Rydberg blockade on a king's graph with vacancies (20 atoms), at detuning Δ = 2

20 atoms sit on a square grid of spacing 1 (dots are empty):
  1  2  3  .  4
  5  .  6  7  8
  9 10  . 11 12
 13 14 15 16 17
 18 19 20  .  .
A radius of 1.6 blockades 45 pairs. No such pair may be doubly excited. In units of half the Rabi frequency, H = −Σ σˣᵢ − Δk on the allowed configurations, where k counts excited atoms and Δ = 2. Bound the lowest energy E₀.

Bounds, including those on Hψ/ψ, ⟨k⟩ and the cliques' levels, are rounded outwards (lower ones down, upper ones up). Widths come from the printed bounds.

Keeping the blockade only inside the cliques {1,2,5}, {3,6}, {4,7,8}, {9,10,13,14}, {11,12,16,17}, {15,19,20}, {18} enlarges the space, which can only lower the energy. Each clique is then a superatom whose drive grows as √size, with lowest level −(2 + √(4 + 4×4))/2 > −3.237, −(2 + √(4 + 4×3))/2 = −3, −(2 + √(4 + 4×2))/2 > −2.733 and −(2 + √(4 + 4×1))/2 > −2.415, so E₀ ≥ −2×3.237 − 3×3 − 2.733 − 2.415 = −20.622.

Off-diagonal elements are ≤ 0, so E₀ ≥ min Hψ/ψ for any ψ > 0 (Barta). The N(k) configurations with k excitations leave at most F(k) atoms free to be excited. Take ψ = 1ᵏ. Then Hψ/ψ (last column) is lowest for an excited set that leaves the most free:
k | N | such a set | its free atoms | F | −k − 2k − F ≥
0 | 1 | {} | {1…20} | 20 | −20
1 | 20 | {1} | {3,4,6…20} | 17 | −20
2 | 145 | {1,3} | {4,8…20} | 14 | −20
3 | 479 | {1,3,4} | {9…20} | 12 | −21
4 | 755 | {1,3,4,9} | {11,12,15…20} | 8 | −20
5 | 553 | {1,3,4,9,18} | {11,12,15,16,17,20} | 6 | −21
6 | 170 | {1,3,4,9,18,20} | {11,12,17} | 3 | −21
7 | 17 | {1,3,4,9,11,18,20} | {} | 0 | −21
So this ψ gives E₀ ≥ −21.00. From above, ψ = 1.9ᵏ weights the rows by N×3.61ᵏ ≈ 1, 72.2, 1890, 22,535, 128,226, 339,048, 376,264, 135,831. The unrounded weights give ⟨k⟩ ≥ 5.466, so E₀ ≤ −(2 + 2/1.9)⟨k⟩ ≤ −16.68.

Now let ψ be any function of k. Barta gives E₀ ≥ −20.82 if every ratio r(k) = ψ(k+1)/ψ(k) has F(k)r(k) ≤ 20.82 − 2k − k/r(k−1). Rounding each down:
  r(0) = 20.82/20 → 1.041
  r(1) = (20.82 − 2 − 1/1.041)/17 → 1.05
  r(2) = (20.82 − 4 − 2/1.05)/14 → 1.065
  r(3) = (20.82 − 6 − 3/1.065)/12 → 1
  r(4) = (20.82 − 8 − 4/1)/8 → 1.102
  r(5) = (20.82 − 10 − 5/1.102)/6 → 1.047
  r(6) = (20.82 − 12 − 6/1.047)/3 → 1.029
and finally 20.82 − 14 − 7/1.029 ≈ 0.017 ≥ 0. This is a tridiagonal eigenproblem with squared off-diagonals (k+1)F(k) = 20, 34, 42, 48, 40, 36, 21. Rayleigh's upper bound replaces F(k) by its mean (k+1)N(k+1)/N(k), giving 20, 2²×145/20 ≈ 29.0, 3²×479/145 ≈ 29.7, 4²×755/479 ≈ 25.2, 5²×553/755 ≈ 18.3, 6²×170/553 ≈ 11.1, 7²×17/170 ≈ 4.90.

Barta's and Rayleigh's bounds, each optimized separately, with parameters counted after symmetry and widths relative to the 4.2167 that driving provably gains below −14:
  ψ(k), from the two tridiagonal eigenvalues (7 parameters): [−20.8156, −16.8179], 95%
  a factor per excited atom (20 parameters, 0.1 s): [−19.4059, −18.1578], 30%
  × a function of k (26 parameters, 0.3 s): [−19.0523, −18.1604], 21%
  × a factor per free atom (42 parameters, 1 s): [−18.4930, −18.2096], 6.7%
  × pair factors at distance 2 in the blockade graph (90 parameters, 4 s): [−18.3659, −18.2119], 3.7%
  eigenvector (all 2140 configurations): [−18.2168, −18.2167]

Eigenvectors also give E₀ ≥ −16.8461 at Δ = 1.75 and −19.6396 at 2.25. By concavity in Δ, the ground state's ⟨k⟩ lies between 4(18.2167 − 16.8461) = 5.4824 and 4(19.6396 − 18.2167) = 5.6916.